H₄³⁺ as a puckered square: a two-sided bound from Temple's inequality, with the next level bounded by Sturmians

An electron moves around these fixed nuclei, with positions (x, y, z) in bohr:
  1: charge 1 at (1.82, 0, 0.59)
  2: charge 1 at (0, 1.82, −0.59)
  3: charge 1 at (0, −1.82, −0.59)
  4: charge 1 at (−1.82, 0, 0.59)
E is the ground-state energy. In atomic units, without the constant repulsion between the nuclei, H = −∇²/2 + V, where V is the sum over the nuclei of −(charge)/(distance from the nucleus). Write Δ for ∇².
A variational calculation with many Gaussians gives E ≈ −1.7053 (computed). It guides the search, but the proof does not rely on it. The task is to bound E from both sides, without a basis set. Proved bounds are rounded outwards at each step, and the window comes from the printed bounds.

Let E₁ be the next level among states that are even in x and y, as the lowest one is. On these states (H − E)(H − E₁) ≥ 0, as no level lies between. For a trial state with mean ⟨H⟩ < E₁ and variance σ² = ⟨H²⟩ − ⟨H⟩², that gives
  ⟨H⟩ − σ²/(E₁ − ⟨H⟩) ≤ E ≤ ⟨H⟩ (Temple's inequality).
E₁ may be replaced by a proved lower bound that is still above ⟨H⟩, but not by a variational estimate, which is too high. So first bound E₁ from below.

Let T = (k² − ∇²)/2. By the Birman–Schwinger principle, H has as many levels below −k²/2 as −kT⁻¹V has eigenvalues above k. For one nucleus of charge Z, that operator's eigenvalues are Z/n, and its eigenfunctions are the Sturmians of shell n, which are hydrogen-like orbitals that all have the exponent k. Keep the shells n ≤ N on each nucleus, and raise its other eigenvalues to Z/(N + 1). In the inner product ⟨f|T|g⟩, that gives
  −kT⁻¹V ≤ C + F,
where the number C is the sum of Z/(N + 1) over the nuclei, and F is the sum of Z(1/n − 1/(N + 1)) times the projection on each shell that is kept. F has finite rank, so its eigenvalues are those of a small matrix of the Sturmians' overlaps. These are polynomials times exponentials, such as (1 + kR) exp(−kR) for two 1s Sturmians a distance R apart. If C plus F's second largest eigenvalue on these states is at most k, then E₁ ≥ −k²/2. Here are the smallest such k, rounded up, as shells are added:
  N | size of the matrix | C | k | F's two largest eigenvalues | −k²/2, rounded down
  1 | 2 | 2.000 | 2.5 | 0.507, 0.494 | −3.125
  2 | 8 | 1.333 | 1.98 | 0.718, 0.644 | −1.961
  3 | 20 | 1.000 | 1.74 | 0.969, 0.733 | −1.514
At k = 1.74, the condition was verified in interval arithmetic, which proves E₁ ≥ −1.514.

Terms that are alike share a coefficient, and are written as sums:
  Σ is over all the nuclei
  Σ_K is over the pairs (1, 2), (1, 3), (2, 4) and (3, 4), 2.8 apart
  Σ_L is over the pairs (1, 4) and (2, 3), 3.6 apart
  Σ_T is over the triples (1, 2, 3), (2, 1, 4), (3, 1, 4) and (4, 2, 3)
Inside a sum, a, b and d are the electron's distances from the first, second and third nucleus. So |∇a| = 1 and Δa = 2/a, and c = ∇a·∇b is the cosine of the angle between the directions to the two nuclei. Also r² = x² + y² + z².

Now take ψ = P, with P a combination of Slater-like functions, so that Hψ = VP − ΔP/2. The variance is the mean square of Hψ/ψ − ⟨H⟩, the deviation of the local energy. The tables of regions show where that is large, but do not steer the search. Each round scans a fixed list of functions, with exponents and constants sized from the variational calculation, skipping any that are nearly combinations of those in use. Of the candidates that do not raise ⟨H⟩ too far, it keeps the one that gives the least σ². The others shown are sampled afterwards, favouring a low σ² or ⟨H⟩ but leaving out near-ties with the one kept. These rounds are only computed, and the last state is then treated rigorously.

Using the computed E, draw an exponent at random near 0.9√(−2E), and round it. Start with equal orbitals on all the nuclei, P = Σ(exp(−1.7a)).
Then ⟨H⟩ ≈ −1.468 and σ² ≈ 1.2. As ⟨H⟩ is above −1.514, this gives no lower bound yet.

Round 1. The variance comes from these regions:
  region | probability | share of σ² | mean deviation there
  within 1 of a nucleus | 59% | 86% | 0.4
  elsewhere | 41% | 14% | −0.6
Some of the candidates have these Laplacians:
  f = Σ_L((a + b) exp(−0.85a − 0.85b)), Δf = Σ_L((2/a − 1.7(a + b)/a + 2/b − 1.7(a + b)/b − 3.4(1 + c) + 1.445(1 + c)(a + b)) exp(−0.85a − 0.85b)).
  f = Σ(exp(−6a)), Δf = Σ((36 − 12/a) exp(−6a)).
With the coefficients that minimize σ² for each of the 59 candidates, the results include:
  function | its coefficient | ⟨H⟩ | σ²
  Σ_L((a + b) exp(−0.85a − 0.85b)) | 4.5 | −1.6949 | 0.0150
  Σ_L(exp(−1.7b)/(5 + a) + exp(−1.7a)/(5 + b)) | −10 | −1.4974 | 1.04
  Σ(exp(−6a)) | −0.19 | −1.5021 | 0.504
  Σ_T((a + b + d) exp(−0.57a − 0.57b − 0.57d)) | 1.4 | −1.7007 | 0.00860
Keep Σ_T((a + b + d) exp(−0.57a − 0.57b − 0.57d)). Rounded, P = Σ(exp(−1.7a)) + 1.4 Σ_T((a + b + d) exp(−0.57a − 0.57b − 0.57d)).
Then ⟨H⟩ ≈ −1.701 and σ² ≈ 0.0086. Temple's correction is about 0.0086/0.19 ≈ 0.045.

Round 2. The variance comes from these regions:
  region | probability | share of σ² | mean deviation there
  within 1 of a nucleus | 30% | 59% | −0.09
  in between | 69% | 39% | 0.04
  over 3 from every nucleus | 1% | 2% | 0.17
Some of the candidates have these Laplacians:
  f = Σ_K(exp(−0.34a − 1.36b) + exp(−1.36a − 0.34b)), Δf = Σ_K((−0.68/a − 2.72/b + 0.1156(17 + 8c)) exp(−0.34a − 1.36b) + (−2.72/a − 0.68/b + 0.1156(17 + 8c)) exp(−1.36a − 0.34b)).
  f = Σ_K((a − b) exp(−1.7a) + (b − a) exp(−1.7b)), Δf = Σ_K((2/a − 3.4(a − b)/a − 2/b + 3.4(c − 1) + 2.89(a − b)) exp(−1.7a) + (−2/a + 2/b − 3.4(b − a)/b + 3.4(c − 1) + 2.89(b − a)) exp(−1.7b)).
  f = Σ_K(ab exp(−1.5a − 1.5b)), Δf = Σ_K((2a/b + 2b/a − 6a − 6b + 2c + 4.5ab − 3ac − 3bc + 4.5abc) exp(−1.5a − 1.5b)).
  f = Σ_K(b exp(−1.7a) + a exp(−1.7b)), Δf = Σ_K((2/b − 3.4b/a + 2.89b − 3.4c) exp(−1.7a) + (2/a − 3.4a/b + 2.89a − 3.4c) exp(−1.7b)).
With the coefficients that minimize σ² for each of the 58 candidates, the results include:
  function | its coefficient | ⟨H⟩ | σ²
  Σ_K(exp(−0.34a − 1.36b) + exp(−1.36a − 0.34b)) | 20 | −1.7044 | 0.00192
  Σ_L(exp(−1.7b)/(1 + a) + exp(−1.7a)/(1 + b)) | 3.7 | −1.7007 | 0.00810
  Σ_K((a − b) exp(−1.7a) + (b − a) exp(−1.7b)) | 0.084 | −1.7042 | 0.00198
  Σ_K(ab exp(−1.5a − 1.5b)) | 4.0 | −1.7045 | 0.00398
  Σ_L((a + b) exp(−0.85a − 0.85b)) | −1.7 | −1.7015 | 0.00802
  Σ_K(b exp(−1.7a) + a exp(−1.7b)) | −0.064 | −1.7010 | 0.00731
Keep Σ_K(exp(−0.34a − 1.36b) + exp(−1.36a − 0.34b)). Rounded, P = Σ(exp(−1.7a)) + 13 Σ_T((a + b + d) exp(−0.57a − 0.57b − 0.57d)) + 20 Σ_K(exp(−0.34a − 1.36b) + exp(−1.36a − 0.34b)).
Then ⟨H⟩ ≈ −1.704 and σ² ≈ 0.0020. Temple's correction is about 0.0020/0.19 ≈ 0.011.

Round 3. The variance comes from these regions:
  region | probability | share of σ² | mean deviation there
  within 1 of a nucleus | 32% | 48% | −0.03
  in between | 67% | 48% | 0.012
  over 3 from every nucleus | 1% | 4% | 0.11
Some of the candidates have these Laplacians:
  f = Σ_L(ab exp(−1.5a − 1.5b)), Δf = Σ_L((2a/b + 2b/a − 6a − 6b + 2c + 4.5ab − 3ac − 3bc + 4.5abc) exp(−1.5a − 1.5b)).
  f = exp(−3√(2 + r²)), Δf = (9r²/(2 + r²) + 3r²/((2 + r²)√(2 + r²)) − 9/√(2 + r²)) exp(−3√(2 + r²)).
  f = Σ_K((a² − b²) exp(−3a) + (b² − a²) exp(−3b)), Δf = Σ_K((−18a + 6b²/a + 9a² − 9b² + 12bc) exp(−3a) + (6a²/b − 18b − 9a² + 12ac + 9b²) exp(−3b)).
With the coefficients that minimize σ² for each of the 57 candidates, the results include:
  function | its coefficient | ⟨H⟩ | σ²
  Σ_L(ab exp(−1.5a − 1.5b)) | 95 | −1.70490 | 8.87×10⁻⁴
  exp(−3√(2 + r²)) | 190 | −1.70459 | 0.00166
  Σ_K(ab exp(−1.5a − 1.5b)) | 6.0 | −1.70481 | 0.00110
  Σ_K((a² − b²) exp(−3a) + (b² − a²) exp(−3b)) | 0.014 | −1.70448 | 0.00144
  Σ_K(b exp(−1.7a) + a exp(−1.7b)) | −0.13 | −1.70435 | 0.00137
Keep Σ_L(ab exp(−1.5a − 1.5b)). Rounded, P = Σ(exp(−1.7a)) + 8.7 Σ_T((a + b + d) exp(−0.57a − 0.57b − 0.57d)) + 19 Σ_K(exp(−0.34a − 1.36b) + exp(−1.36a − 0.34b)) + 95 Σ_L(ab exp(−1.5a − 1.5b)).
Then ⟨H⟩ ≈ −1.7049 and σ² ≈ 8.9×10⁻⁴. Temple's correction is about 8.9×10⁻⁴/0.19 ≈ 0.0047.

Round 4. The variance comes from these regions:
  region | probability | share of σ² | mean deviation there
  within 1 of a nucleus | 33% | 57% | −0.012
  in between | 67% | 41% | 0.005
  over 3 from every nucleus | under 0.5% | 2% | 0.06
Some of the candidates have these Laplacians:
  f = Σ_K((a + b) exp(−0.85a − 0.85b)), Δf = Σ_K((2/a − 1.7(a + b)/a + 2/b − 1.7(a + b)/b − 3.4(1 + c) + 1.445(1 + c)(a + b)) exp(−0.85a − 0.85b)).
  f = Σ_K(exp(−1.7a − 0.85b) + exp(−0.85a − 1.7b)), Δf = Σ_K((−3.4/a − 1.7/b + 0.7225(5 + 4c)) exp(−1.7a − 0.85b) + (−1.7/a − 3.4/b + 0.7225(5 + 4c)) exp(−0.85a − 1.7b)).
  f = Σ_K(ab exp(−0.85a − 0.85b)), Δf = Σ_K((2a/b + 2b/a − 1.7a(2 + c) − 1.7b(2 + c) + 2c + 1.445ab(1 + c)) exp(−0.85a − 0.85b)).
With the coefficients that minimize σ² for each of the 56 candidates, the results include:
  function | its coefficient | ⟨H⟩ | σ²
  Σ_K((a + b) exp(−0.85a − 0.85b)) | 2.7 | −1.70517 | 5.28×10⁻⁴
  Σ_K(exp(−1.7b)/(5 + a) + exp(−1.7a)/(5 + b)) | −4.4 | −1.70527 | 2.97×10⁻⁴
  Σ_K(exp(−1.7a − 0.85b) + exp(−0.85a − 1.7b)) | −50 | −1.70523 | 3.83×10⁻⁴
  Σ_K(ab exp(−0.85a − 0.85b)) | 2.6 | −1.70506 | 7.35×10⁻⁴
  Σ_K(exp(−1.7b)/(1 + a) + exp(−1.7a)/(1 + b)) | −2.5 | −1.70525 | 3.24×10⁻⁴
Keep Σ_K(exp(−1.7b)/(5 + a) + exp(−1.7a)/(5 + b)). Rounded, P = Σ(exp(−1.7a)) + 0.52 Σ_T((a + b + d) exp(−0.57a − 0.57b − 0.57d)) + 1.68 Σ_K(exp(−0.34a − 1.36b) + exp(−1.36a − 0.34b)) + 7 Σ_L(ab exp(−1.5a − 1.5b)) − 4.4 Σ_K(exp(−1.7b)/(5 + a) + exp(−1.7a)/(5 + b)).
Then ⟨H⟩ ≈ −1.7053 and σ² ≈ 3.0×10⁻⁴. Temple's correction is about 3.0×10⁻⁴/0.19 ≈ 0.0016.

Round 5. The variance comes from these regions:
  region | probability | share of σ² | mean deviation there
  within 1 of a nucleus | 33% | 64% | −0.001
  in between | 67% | 32% | within ±0.0005
  over 3 from every nucleus | under 0.5% | 4% | 0.05
Some of the candidates have these Laplacians:
  f = Σ_K((a + b)² exp(−0.85a − 0.85b)), Δf = Σ_K((4(a + b)/a − 1.7(a + b)²/a + 4(a + b)/b − 1.7(a + b)²/b + 4(1 + c) − 6.8(1 + c)(a + b) + 1.445(1 + c)(a + b)²) exp(−0.85a − 0.85b)).
With the coefficients that minimize σ² for each of the 52 candidates, the results include:
  function | its coefficient | ⟨H⟩ | σ²
  Σ_K(ab exp(−1.5a − 1.5b)) | 0.19 | −1.705270 | 2.94×10⁻⁴
  Σ_L(exp(−1.7b)/(1 + a) + exp(−1.7a)/(1 + b)) | 1.1 | −1.705283 | 1.63×10⁻⁴
  Σ_K((a + b)² exp(−0.85a − 0.85b)) | −0.018 | −1.705292 | 2.39×10⁻⁴
  Σ_T(exp(−0.57a − 0.57b − 0.57d)) | 0.97 | −1.705296 | 1.46×10⁻⁴
Keep Σ_T(exp(−0.57a − 0.57b − 0.57d)). Rounded, P = Σ(exp(−1.7a)) + 0.23 Σ_T((a + b + d) exp(−0.57a − 0.57b − 0.57d)) + 1.03 Σ_K(exp(−0.34a − 1.36b) + exp(−1.36a − 0.34b)) + 1.8 Σ_L(ab exp(−1.5a − 1.5b)) − 4.36 Σ_K(exp(−1.7b)/(5 + a) + exp(−1.7a)/(5 + b)) + Σ_T(exp(−0.57a − 0.57b − 0.57d)).
Then ⟨H⟩ ≈ −1.70530 and σ² ≈ 1.5×10⁻⁴. Temple's correction is about 1.5×10⁻⁴/0.19 ≈ 7.9×10⁻⁴.
One more round finds a smaller σ², but it is below the search's preset floor on σ², so that state is not kept, and the search stops.

For the last state kept, integration with interval arithmetic on boxes, with separate bounds at the nuclei and far away, gives −1.705363 ≤ ⟨H⟩ ≤ −1.705230 and σ² ≤ 1.49×10⁻⁴. Temple's correction is at most 1.49×10⁻⁴/0.191 ≤ 7.81×10⁻⁴, which proves −1.706144 ≤ E ≤ −1.705230, a window of 9.1×10⁻⁴.